A moment hierarchy for spins 5/2 on a polyhedron of 4 triangles, 8 quadrilaterals and 2 hexagons

All 16 sites have spin s = 5/2. H = Σ J Sᵢ·Sⱼ over 28 bonds:
J = 1 on the path 1–2–…–16, 1–4, 1–5, 2–6, 3–6, 3–8, 4–16, 5–15, 7–10, 9–11, 9–13, 10–14, 12–14, 13–16
It has 2.8×10¹² states and 8 site symmetries. Enclose its ground-state energy E₀.

Bounds are rounded outwards (lower ones down, upper ones up). Gaps and percentages come from the printed bounds.

Luttinger–Tisza. As a matrix, J + diag(μ) ⪰ 0 for μ = 1.79 on {1,2,11,12}, 3.07 on {3,4,5,6,9,10,13,14} and 2.88 on {7,8,15,16}. Then H + ½Σ μSᵢ² is a sum of squares, and E₀ ≥ −½Σ μ s(s+1) = −½(4×1.79×8.75 + 8×3.07×8.75 + 4×2.88×8.75) ≥ −189.18. With s² instead, unentangled states have ⟨H⟩ ≥ −135.13.

Or split H into solvable pieces and their symmetry images, and add up the minima. S(A) sums the spins on the sites A:
  0.5 S₇·S(6,8,10) ≥ −0.5×(5/2)×(15/2 + 1) = −10.625; likewise S₈·S(3,7,9), S₁₅·S(5,14,16) and S₁₆·S(4,13,15)
  0.5 S(1,4,5)² ≥ 0.5×(1/2)×(3/2) = 0.375; likewise S(2,3,6)², S(9,10,11)² and S(12,13,14)²
  0.5 S₃·S(4,8) ≥ −0.5×(5/2)×(5 + 1) = −7.5 [8 images]
  S₁·S₂ ≥ −(5/2)×(5/2 + 1) = −8.75; likewise S₁₁·S₁₂
Pairs in several pieces get their full J: 2×0.5 = 1 on 3–4, 3–8, 7–8 (and pairs equivalent by symmetry). Subtract the squares' s(s+1) terms, 6×8.75 = 52.5. So E₀ ≥ −4×10.625 + 4×0.375 − 8×7.5 − 2×8.75 − 52.5 = −171. Luttinger–Tisza's optimum would make 0.5 S₇·S(6,8,10) ≈ −12.6, below its minimum.

Matrix-product states of spin 0 keeping 10, 30, 100 and 300 multiplets (25 s) certify E₀ ≤ −147.84, −151.04, −151.38 and −151.41. From below, minimize ⟨H⟩ over moments that obey ⟨O†O⟩ ≥ 0 for O in a growing span of operators, and two commutator conditions that any ground state meets. Quadratics are Sᵢ·Sⱼ, Sᵢ×Sⱼ and the symmetric traceless tensors SᵢᵃSⱼᵇ (also with i = j). Gaps are relative to the best trial energy, −151.41:
  the identity and the 16 spins, which is Luttinger–Tisza with the best μ (23 moments, <0.1 s): E₀ ≥ −188.87, gap 25%
  + quadratics on the 28 bonds (257 moments, <0.1 s): E₀ ≥ −154.52, gap 2.1%
  + quadratics on 68 pairs within distance 2 (774 moments, 0.9 s): E₀ ≥ −154.09, gap 1.8%
  + quadratics on all 120 pairs (1021 moments, 2 s): E₀ ≥ −153.79, gap 1.6%
  + ⟨[H, Sᵢ·Sⱼ×Sₖ]⟩ = 0 (1021 moments, 2 s): E₀ ≥ −153.70, gap 1.5%
  + ⟨[O†, [H, O]]⟩ ≥ 0 (1021 moments, 7 s): E₀ ≥ −153.14, gap 1.1%
  + Sᵢ(Sⱼ·Sₖ) and Sᵢ·Sⱼ×Sₖ on connected sites (4797 moments, 42 s): E₀ ≥ −151.74, gap 0.22%
So −9.484 ≤ E₀/16 ≤ −9.463. Entanglement gains at least −135.13 + 151.41 = 16.28, and the enclosure's width, 0.33, is 2.0% of that.

The quadratics gain 35.08 in reaching −153.79. That bound falls to −156.66 (8% of the gain lost) without Sᵢ·Sⱼ, falls to −179.40 (73% of the gain lost) without Sᵢ×Sⱼ and barely changes without the tensors.

Uncertified mean ⟨Sᵢ·Sⱼ⟩ in the last relaxation (trial state in brackets), for 54 of the 120 pairs:
  distance 1: −7.86 (−7.88) on 2 pairs like 1–2, −2.83 (−2.78) on 8 pairs like 1–4, −6.89 (−6.89) on 4 pairs like 3–4, −4.78 (−4.83) on 4 pairs like 3–6, −6.71 (−6.69) on 8 pairs like 3–8, −6.51 (−6.54) on 2 pairs like 7–8
  distance 2: 2.46 (2.42) on 8 pairs like 1–3
  distance 3: −1.10 (−1.01) on 8 pairs like 1–7
  distance 4: 1.71 (1.43) on 8 pairs like 1–9
  distance 5: −4.18 (−3.49) on 2 pairs like 1–11
The pieces' gap of 13% arises as the trial state's unrounded correlations give 0.5 S₇·S(6,8,10) ≈ −9.96 against −10.625, 0.5 S(1,4,5)² ≈ 2.7 against 0.375, 0.5 S₃·S(4,8) ≈ −6.79 against −7.5 and S₁·S₂ ≈ −7.88 against −8.75.

With ⟨H⟩ at most the trial energy, quadratics and commutators certify that in any ground state ⟨Sᵢ·Sⱼ⟩, averaged over the 8 pairs like 1–4, is in [−3.68, −2.07], out of [−8.75, 6.25]. Likewise S(S+1) ≤ 9.8, so the total spin is at most 2.